Consistent marginals for the spin-1 XYZ J₁–J₂ chain with a field along z

Each site n ∈ ℤ has a spin Sₙ of length 1 (ħ = 1), and

H = Σₙ [SˣₙSˣₙ₊₁ + 0.5 SʸₙSʸₙ₊₁ + 0.4 SᶻₙSᶻₙ₊₁ − 1.5 SˣₙSˣₙ₊₂ − 0.75 SʸₙSʸₙ₊₂ − 0.6 SᶻₙSᶻₙ₊₂ − Sᶻₙ].

Bound the ground-state energy per site, e, by requiring a cluster's density matrix to look translation invariant.

Gaps and percentages come from the printed, rounded numbers, unless stated otherwise.

On S₁S₂S₃, sharing each term equally among its copies gives

K = (1/2) (Sˣ₁Sˣ₂ + Sˣ₂Sˣ₃) + (1/4) (Sʸ₁Sʸ₂ + Sʸ₂Sʸ₃) + (1/5) (Sᶻ₁Sᶻ₂ + Sᶻ₂Sᶻ₃) − (3/2) Sˣ₁Sˣ₃ − (3/4) Sʸ₁Sʸ₃ − (3/5) Sᶻ₁Sᶻ₃ − (1/3) (Sᶻ₁ + Sᶻ₂ + Sᶻ₃),

whose translates add up to H. The sectors of K begin at −2.6702 for even parity of the number of steps down from all spins up and −2.651 for odd. So e ≥ −2.6702 (bounds are verified and rounded outwards). Averaged over translations, the true state has the same reduced density matrix (marginal) on S₁S₂ and S₂S₃, and minimizing ⟨K⟩ under that condition raises the bound to −2.6579. To see what matters, each row below requires one more operator to have the same mean on all its copies in the cluster. Each was picked for its gain and simplicity, from up to 13 tried at that step.

operator | copies' means in the previous optimal density matrix | e ≥ | part of the full gain so far | lost if only this row is dropped (from unrounded values)
(Sˣₙ)² | 0.957, 0.942, 0.957 | −2.6688 | 11% | 81%
Sᶻₙ | 0.245, 0.170, 0.245 | −2.6601 | 82% | 46%
(Sᶻₙ)² | 0.508, 0.532, 0.508 | −2.6589 | 92% | 16%
Sᶻₙ(Sᶻₙ₊₁)² | 0.074, 0.085 | −2.6581 | 98% | 6%

The multipliers of these conditions add terms that cancel between translates. Rounded, they give the certificate

K′ = 0.5 Sˣ₁Sˣ₂ + 0.5 Sˣ₂Sˣ₃ + 0.25 Sʸ₁Sʸ₂ + 0.25 Sʸ₂Sʸ₃ + 0.2 Sᶻ₁Sᶻ₂ + 0.2 Sᶻ₂Sᶻ₃ − 1.5 Sˣ₁Sˣ₃ − 0.75 Sʸ₁Sʸ₃ − 0.6 Sᶻ₁Sᶻ₃ − 0.05 Sᶻ₁ − 0.75 Sᶻ₂ − 0.2 Sᶻ₃ + 0.9 (Sˣ₁)² − 1.45 (Sˣ₂)² + 0.55 (Sˣ₃)² − 0.1 (Sᶻ₁)² + 0.15 (Sᶻ₂)² − 0.05 (Sᶻ₃)² − 0.15 Sᶻ₁(Sᶻ₂)² + 0.15 Sᶻ₂(Sᶻ₃)².

The sectors of K′ begin at −2.65821 for even parity and −2.648 for odd. So e ≥ −2.6583. The last row's −2.6581 uses the multipliers before rounding, and the full −2.6579 uses all the conditions, in separate certificates.

Matrix-product states of bond dimension χ give e ≤ −2.6323 (χ = 2), −2.6328 (χ = 4) and −2.6329 (χ = 8 to 32). The best product state found has −2.6087, so the correlation energy is about 0.0242. The table's three lower bounds impose no condition, equal means for the terms of H, and equal marginals. The gap from the third to −2.6329 is given relative to the correlation energy.

cluster | states | no condition | terms of H | marginals | gap | time
S₁S₂S₃ | 27 | −2.6702 | −2.6702 | −2.6579 | 103% | 0.4 s
S₁…S₄ | 81 | −2.650 | −2.6406 | −2.6402 | 30% | 0.07 s
S₁…S₅ | 243 | −2.647 | −2.6351 | −2.6347 | 7.4% | 1 s

Hence −2.6347 ≤ e ≤ −2.6329. The lower bound comes from the marginals on S₁…S₅, by a separate certificate that is not printed. On S₁…S₅, operators outside H close 18% of the gap left at −2.6351.

uncertified mean (a selection) | optimum on 3 spins | on 5 | trial state
SˣₙSˣₙ₊₁ | −0.920 | −0.941 | −0.943
SʸₙSʸₙ₊₁ | −0.116 | −0.064 | −0.059
SᶻₙSᶻₙ₊₁ | −0.040 | −0.012 | −0.009
SˣₙSˣₙ₊₂ | 0.920 | 0.940 | 0.942
SʸₙSʸₙ₊₂ | 0.116 | 0.027 | 0.013
SᶻₙSᶻₙ₊₂ | −0.040 | 0.030 | 0.040
Sᶻₙ | 0.220 | 0.208 | 0.210
(Sˣₙ)² | 0.957 | 0.970 | 0.971

The optimum has entropy under 0.01 bits on S₁S₂S₃ but 1.10 on S₁S₂, a drop that no translation-invariant state can have. On S₁…S₅ the drop is 1.1 bits.

With coefficient g on O = Sᶻₙ, equal marginals within S₁…S₄ and freshly optimized trial states with χ ≤ 16 give:

g | e ≥ | e ≤ | product state | gap | ⟨O⟩ at the optimum | in the trial state
−0.25 | −2.5424 | −2.5346 | −2.5068 | 28% | 0.049 | 0.052
−0.5 | −2.5610 | −2.5543 | −2.5272 | 25% | 0.108 | 0.105
−1 | −2.6402 | −2.6329 | −2.6087 | 30% | 0.207 | 0.210
−1.5 | −2.7701 | −2.7642 | −2.7446 | 30% | 0.319 | 0.316
−2 | −2.9545 | −2.9489 | −2.9348 | 40% | 0.417 | 0.423